The lowest S° level of three bosons on a centre of charge 6, by projecting the repulsion

Three identical spinless bosons of unit mass and charge −1 move around a fixed charge Z = 6. In the continuum and in atomic units, H = Σᵢ(pᵢ²/2 − 6/rᵢ) + Σᵢ<ⱼ 1/rᵢⱼ. The sector S° has L = 0 and odd parity, with multiplets at E₁ ≤ E₂ ≤ …. Enclose E₁.

Bounds and ranges are rounded outwards (lower ends down, upper ends up), with the blocks' levels rounded down. The shares kept and each step's gap come from the printed numbers.

Without repulsion the orbitals lie at −18/n², and S° begins with 2p3p4p and 2p3d4d at −7.625. So E₁ ≥ −7.625. As Z → ∞ the lowest level becomes 94.5% 2p3p4p and 5.5% 2p3d4d. The hydrogenic Slater integrals of 2p3p4p, in units of Z, are F⁰ = 36697/390625, F² = 2022/78125, G⁰ = 96768/9765625, G² = 110592/9765625 for 2p3p; F⁰ = 1457/26244, F² = 65/6561, G⁰ = 560/177147, G² = 2128/531441 for 2p4p; F⁰ = 0.04749, F² = 0.01645, G⁰ = 0.004428, G² = 0.005304 for 3p4p.

For a projector P on pair functions, Cauchy–Schwarz gives 1/r₁₂ ≥ P(P r₁₂ P)⁻¹P (Bazley). With a single function this replaces ⟨1/r₁₂⟩ by 1/⟨r₁₂⟩. At Z = 6 the three pairs of 2p3p4p S° are:
pair | number | ⟨1/r₁₂⟩ | ⟨r₁₂⟩ | share kept
2p3p Pᵉ | 1 | F⁰ − F²/5 − G⁰ + G²/5 = 0.4867 | 2.298 | 89%
2p4p Pᵉ | 1 | F⁰ − F²/5 − G⁰ + G²/5 = 0.3071 | 3.951 | 82%
3p4p Pᵉ | 1 | F⁰ − F²/5 − G⁰ + G²/5 = 0.2450 | 4.472 | 91%
Summed over pairs, that keeps 0.912 of a repulsion of 1.04. With 2p3d4d mixed in, the first-order repulsion is 0.17159Z = 1.03.

Let P cover all pairs from 2p–4p, 3d–4d, so that a boson outside this set feels no repulsion. Lower all omitted orbitals of each l to the first of them, written for instance ≥5p (Fox). This comparison Hamiltonian splits into blocks. The inner block, with all three in the set, has four states, starting at −6.68954. The others have infinitely degenerate levels. Here are the lowest few, one for each symmetry of the core, which is named by its largest component:
2p3p Pᵉ + ≥5p: −6.05334 − 18/25 ≥ −6.77334
2p + ≥4f, ≥4f: −4.50000 − 18/16 − 18/16 ≥ −6.75000
2p3d D° + ≥5d: −5.99059 − 18/25 ≥ −6.71059
3d4d Fᵉ + ≥4f: −2.87495 − 18/16 ≥ −3.99995
The first undercuts −6.68954, so E₁ ≥ −6.77334.

Next we add hydrogenic shells or compact orbitals r^(l+j) exp(−3.6r), j = 0, 1, …, whose one-boson levels are also replaced by lower bounds. Compact (1,1) means one s and one p in all. At each step E₁ lies above the lesser of the two block columns, and below full CI in the same orbitals, all verified in interval arithmetic. Gaps are relative to 0.96116, the best CI energy's rise above −7.625, and times leave out the integrals and the other moves.
step | added | states | inner block's lowest level | lowest other block | CI | gap | seconds | other moves tried, and their gaps
1 | 2p–4p, 3d–4d | 4 | −6.68954 | Pᵉ + ≥5p at −6.77334 | −6.59558 | 18% | 0.02 | –
2 | 5p, 5d, 4f | 19 | −6.69060 | Pᵉ + ≥6p at −6.54989 | −6.65471 | 3.7% | <0.01 | compact (1,1): 17%
3 | compact (1,1) | 28 | −6.68179 | Pᵉ + ≥6p at −6.54308 | −6.65681 | 2.6% | <0.01 | 6p, 6d: 3.2%
4 | compact (2,2,1) | 62 | −6.66944 | Pᵉ + ≥6p at −6.53494 | −6.66071 | 0.91% | 0.02 | 6p, 6d: 2.2%
5 | compact (3,3,2,1) | 132 | −6.66612 | Pᵉ + ≥6p at −6.53366 | −6.66257 | 0.37% | 0.02 | 6p, 6d: 0.68%; 5f: 0.89%
6 | compact (5,4,3,2) | 246 | −6.66473 | Pᵉ + ≥6p at −6.53302 | −6.66335 | 0.14% | 0.05 | 6p, 6d: 0.26%; 5f: 0.35%
7 | compact (7,6,5,4,3) | 815 | −6.66409 | Pᵉ + ≥6p at −6.53280 | −6.66378 | 0.032% | 0.07 | 6p, 6d: 0.097%; 5f: 0.14%
8 | 6p, 6d | 1044 | −6.66407 | Pᵉ + ≥7p at −6.40015 | −6.66383 | 0.025% | 0.1 | 5f: 0.030%
9 | 7p, 7d | 1316 | −6.66406 | Pᵉ + ≥8p at −6.31405 | −6.66384 | 0.023% | 0.1 | 5f: 0.024%
10 | 5f | 1464 | −6.66406 | Pᵉ + ≥8p at −6.31405 | −6.66384 | 0.023% | 0.1 | 8p, 8d: 0.023%
Step 2 moves the limiting block's ≥5p to ≥6p, worth 18(1/25 − 1/36) = 0.220, and the bound, now set by the inner block, gains 0.08274. Thus −6.66406 ≤ E₁ ≤ −6.66384, from step 10.

These diagnostics are uncertified, and use unrounded values. The last CI state's repulsion of 0.891 comes mainly from the pair symmetries below. The fourth column is the share that the projection misses in each step's own CI state. The last is how far the lowest inner level, whichever state that then is, falls if this symmetry's repulsion is dropped.
symmetry | pairs | repulsion | missed at steps 1–10 | fall
Pᵉ | 2.88 | 0.847 | 9.1%, 3.6%, 1.7%, 0.32%, 0.16%, 0.057%, 0.017%, 0.017%, 0.017%, 0.017% | 0.961
D° | 0.12 | 0.0440 | 10%, 3.9%, 3.8%, 1.8%, 0.37%, 0.23%, 0.049%, 0.049%, 0.049%, 0.048% | 0.684
In all 1.6×10⁻⁴ is missed, 87% of it in Pᵉ pairs, against a last gap of 0.00022. Traces aside, the CI state (in brackets, the inner block's) has 2.884 (2.885) p and 0.116 (0.115) d bosons, and in unscreened orbitals it includes 81% (81%) 2p3p4p, 12% (12%) 2p3p5p, 4.8% (4.7%) 2p3d4d and 0.78% (0.78%) 2p3d5d.

Only a core of unnatural parity couples with a free boson to S°. The S° continuum starts at the lowest Pᵉ level of two bosons, which a separate calculation puts in [−6.03271, −6.03270]. So E₁ is bound by 0.63113 to 0.63136. With the inner block's next level in place of its lowest, the lower bound on E₂ first clears −6.66384 at step 2, with −6.56454, and reaches −6.53018 at step 10, which proves E₂ − E₁ ≥ 0.13366.

Beyond first order, Δ = E₁ + (61/288)Z² − 0.17159Z lies in [−0.06860, −0.06838]. Projection and CI at other charges give:
Z = 4 (2p–7p, 3d–7d, 4f–5f + 25 compact): E₁ in [−2.771940, −2.771841], Δ in [−0.069412, −0.069312]
Z = 10 (2p–8p, 3d–8d, 4f + 25 compact): E₁ in [−19.53287, −19.53244], Δ in [−0.06822, −0.06778]